The second electron miniband of an InGaAs-based superlattice with eight layers in 28.5 nm

At zero in-plane momentum, an electron's envelope u(z) has H = −(d/dz) p (d/dz) + V, with p = (38.1/m) meV nm² for a relative mass m. These model layers repeat without end:

layer | material | d (nm) | V (meV) | m
1 | In0.52Al0.48As | 2 | 520 | 0.075
2 | In0.53Ga0.47As | 5 | 0 | 0.043
3 | In0.52Al0.48As | 3 | 520 | 0.075
4 | In0.53Ga0.47As | 4 | 0 | 0.043
5 | In0.52Al0.48As | 2.5 | 520 | 0.075
6 | In0.53Ga0.47As | 5 | 0 | 0.043
7 | In0.52Al0.48As | 1 | 520 | 0.075
8 | In0.53Ga0.47As | 6 | 0 | 0.043

Enclose miniband 2 for all Bloch vectors, in meV.

All bounds are rounded outwards (lower ones down, upper ones up). Widths, gaps and percentages come from the printed bounds.

A free (Neumann) cut lets u jump, so it can only lower the levels. A hard (Dirichlet) one forces u = 0, and can only raise them. Neither leaves any dependence on the Bloch vector. Cutting all eight interfaces leaves boxes with levels V + p(jπ/d)², from j = 0 if free and j = 1 if hard. Here p ≈ 508, 886, 508, 886, 508, 886, 508, 886 and pπ²/d² ≈ 1253, 350, 557, 547, 802, 350, 5014, 243. Rounded outwards, the free levels start 0, 0, 0 and the hard ones 243, 350, 350.

Cutting through the middles of layers 1, 3, 5 and 7 leaves four wells.

between layers | lowest free levels ≥ | lowest hard levels ≤
1 and 3 | 106.7 | 143.7, 599.6
3 and 5 | 141.0 | 182.5
5 and 7 | 87.4, 414.7 | 168.3
7 and 1 | 68.4, 324.3 | 134.0, 550.1

Sorted, these put miniband 2 in [87.4, 143.7] and miniband 3 above 106.7, which doesn't separate them.

Each level is certified by a count. A layer's solution with end values u and w gives ⟨H − E⟩ = a(u² + w²) − 2buw, where q = √(|E − V|/p), a = pq cot qd and b = pq/sin qd (hyperbolic if E < V). Adding these forms gives an exact Schur complement, a cyclic matrix in which neighbouring interfaces couple by −b (the last by +b if u is antiperiodic). So the levels below E number Σ ⌊qd/π⌋, over layers with E > V, plus that matrix's negative pivots (Wittrick–Williams).

By Floquet theory the bottom of miniband 2 is the second antiperiodic level. At E = 119.8, with p and q unrounded in the later columns:

layer | E − V | q | qd | a | b
1 | −400.2 | 0.8876 | 1.775 | 477.55 | 157.33
2 | 119.8 | 0.3677 | 1.839 | −89.37 | 337.84
3 | −400.2 | 0.8876 | 2.663 | 455.30 | 63.21
4 | 119.8 | 0.3677 | 1.471 | 32.68 | 327.44
5 | −400.2 | 0.8876 | 2.219 | 461.68 | 99.22
6 | 119.8 | 0.3677 | 1.839 | −89.37 | 337.84
7 | −400.2 | 0.8876 | 0.888 | 634.88 | 446.96
8 | 119.8 | 0.3677 | 2.206 | −240.27 | 404.82

From the interface before layer 1, the diagonal is 237.28, 388.18, 365.93, 487.98, 494.36, 372.31, 545.51, 394.61 and the corner entry 404.82. These rounded entries have pivots 237, 284, −36.2, 598, 315, 341, 211, 34.1, of the same signs as the exact ones, so the count is 0 + 1 = 1 and the bottom is above 119.8.

The top of miniband 2 is the second periodic level. At E = 121.9:

layer | E − V | q | qd | a | b
1 | −398.1 | 0.8852 | 1.770 | 476.553 | 157.694
2 | 121.9 | 0.3709 | 1.855 | −95.849 | 342.339
3 | −398.1 | 0.8852 | 2.656 | 454.165 | 63.494
4 | 121.9 | 0.3709 | 1.484 | 28.711 | 329.899
5 | −398.1 | 0.8852 | 2.213 | 460.592 | 99.549
6 | 121.9 | 0.3709 | 1.855 | −95.849 | 342.339
7 | −398.1 | 0.8852 | 0.885 | 634.247 | 447.252
8 | 121.9 | 0.3709 | 2.225 | −252.280 | 414.312

From the interface before layer 1, the diagonal is 224.273, 380.704, 358.316, 482.876, 489.303, 364.743, 538.398, 381.967 and the corner entry −414.312. These rounded entries have pivots 224, 270, −76.0, 536, 286, 330, 183, −0.34, of the same signs as the exact ones, so the count is 0 + 2 = 2 and the top is below 121.9.

Bisecting on the same count gives the levels for each choice of cut:

cut at | bottom ≥ | top ≤ | excess over the last row's width | time
every interface | 0 | 350 | 1.7×10⁴% | –
every barrier | 87.4 | 143.7 | 2673% | 0.2 s
middle of layer 1 only | 110.5 | 134.8 | 1097% | 61 ms on average
middle of layer 2 only | 119.7 | 136.6 | 733% | –
middle of layer 3 only | 117.36 | 125.49 | 300% | –
middle of layer 4 only | 119.84 | 121.96 | 4.4% | –
middle of layer 5 only | 119.42 | 122.51 | 52% | –
middle of layer 6 only | 118.54 | 126.40 | 287% | –
middle of layer 7 only | 92.5 | 134.4 | 1964% | –
middle of layer 8 only | 91.8 | 122.2 | 1398% | –
no cut | 119.87 | 121.90 | – | 54 ms

The free cut in layer 7 loses about 27 at the bottom. Adding γu² just after it and subtracting γu² just before it changes nothing in the uncut crystal, but makes the bound 112.50 at γ = −240, 119.87 at γ = −480 and 117.30 at γ = −950 meV nm. These γ are chosen from the uncut crystal's edge state, as about half, once and twice its p(du/dz)/u ≈ −477 there.

With no cut, the bottom is also at most 119.88 and the top at least 121.89, so the width lies in [2.01, 2.03]. Miniband 1 ends in [80.44, 80.45], so the gap below lies in [39.42, 39.44]. Miniband 3 starts in [138.49, 138.50], so the gap above lies in [16.59, 16.61].